Sums of squares for a spin-½ chain with XIZ, ZIX, XYY, YYX and XX terms

Each site n ∈ ℤ has a spin ½, with Pauli matrices Xₙ, Yₙ, Zₙ, and

H = Σₙ [−XₙZₙ₊₂ − ZₙXₙ₊₂ + 1.5 (XₙYₙ₊₁Yₙ₊₂ + YₙYₙ₊₁Xₙ₊₂) + 2 XₙXₙ₊₁].

Bound the ground-state energy per site, e, by writing H as a constant plus squares.

Bounds are rounded outwards (lower ones down, upper ones up), but values after ≈ are rounded to the nearest. Gaps come from the printed numbers.

Term by term, e ≥ −7. Anticommuting terms do better, with a term shared among its translates where that helps: (−0.5X₁Z₃ + 0.5X₁Y₂Y₃ + 0.5X₂Y₃Y₄ − 0.5X₃Z₅ + 0.5X₃Y₄Y₅)² = 1.25 and (0.75Y₁Y₂X₃ − Z₂X₄ + 2X₂X₃ + 0.75Y₃Y₄X₅)² = 6.125, so e ≥ −√1.25 − √6.125 ≥ −3.593.

A square A†A has a nonnegative mean, and a Pauli string's lies in [−1, 1]. Write ≃ for equality once summed over translates.
A = 7 − iY₄ + 4X₃X₄ − 3X₁Z₃ − X₃Z₅ + 3X₁Y₂Y₃ + 3X₃Y₄Y₅ has A†A = 94 + 56X₃X₄ + 8X₃Z₄ − 8X₄Z₅ − 42X₁Z₃ − 14X₃Z₅ + 42X₁Y₂Y₃ + 42X₃Y₄Y₅ ≃ 94 + 56X₁X₂ − 56X₁Z₃ + 84X₁Y₂Y₃.
B = 7 − iY₂ + 4X₂X₃ − Z₁X₃ − 3Z₃X₅ + 3Y₁Y₂X₃ + 3Y₃Y₄X₅ has B†B = 94 − 8Z₁X₂ + 56X₂X₃ + 8Z₂X₃ − 14Z₁X₃ − 42Z₃X₅ + 42Y₁Y₂X₃ + 42Y₃Y₄X₅ ≃ 94 + 56X₁X₂ − 56Z₁X₃ + 84Y₁Y₂X₃.
The summand of H is then ≃ (1/56) A†A + (1/56) B†B − 47/14, so e ≥ −47/14 ≈ −3.3571.

Matrix-product states of bond dimension χ give e ≤ −2.548 (χ = 2), −2.647 (χ = 4), −2.656 (χ = 8) and −2.657 (χ = 16 to 32). From its unrounded means, the best has ⟨A†A⟩ = 19.6 and ⟨B†B⟩ = 19.6. With their weights these contribute 0.350 + 0.350 = 0.700, which up to rounding is its excess over −47/14. The best product state found has −2.414, which puts the correlation energy at about 0.243. Gaps to −2.657 below are fractions of that.

A semidefinite program finds the best squares built from all strings, of limited length, in a window of sites, with leftover terms of H bounded by their size:

most factors | most sites spanned | window | strings | e ≥ | gap | time
1 | 1 | 4 | 13 | −6.283 | 15× | 0.02 s
1 | 1 | 12 | 37 | −6.283 | 15× | 0.03 s
2 | 2 | 4 | 40 | −3.324 | 274% | 0.04 s
2 | 2 | 10 | 112 | −3.172 | 212% | 0.5 s
2 | 3 | 6 | 100 | −2.887 | 95% | 0.3 s
3 | 3 | 4 | 112 | −2.947 | 119% | 0.2 s
3 | 3 | 6 | 208 | −2.797 | 58% | 2 s
2 | 3 | 10 | 184 | −2.862 | 84% | 3 s

So −2.797 ≤ e ≤ −2.657. The lower bound comes from the row (3, 3, 6), by a separate certificate that is not printed. The row (2, 3, 6) falls from −2.887 to −3.010 when the squares may not use Yₙ anywhere, −2.967 without XₙXₙ₊₂, −2.940 without XₙYₙ₊₁, −2.940 without YₙXₙ₊₁, −2.925 without YₙXₙ₊₂, −2.906 without XₙXₙ₊₁, −2.905 without XₙZₙ₊₁ and −2.905 without ZₙXₙ₊₁. Other strings, which it uses no more than these, were not tested.

uncertified mean | best row's optimum | trial state
XₙZₙ₊₂ | 0.410 | 0.365
ZₙXₙ₊₂ | 0.410 | 0.365
XₙYₙ₊₁Yₙ₊₂ | −0.273 | −0.215
YₙYₙ₊₁Xₙ₊₂ | −0.273 | −0.215
XₙXₙ₊₁ | −0.578 | −0.642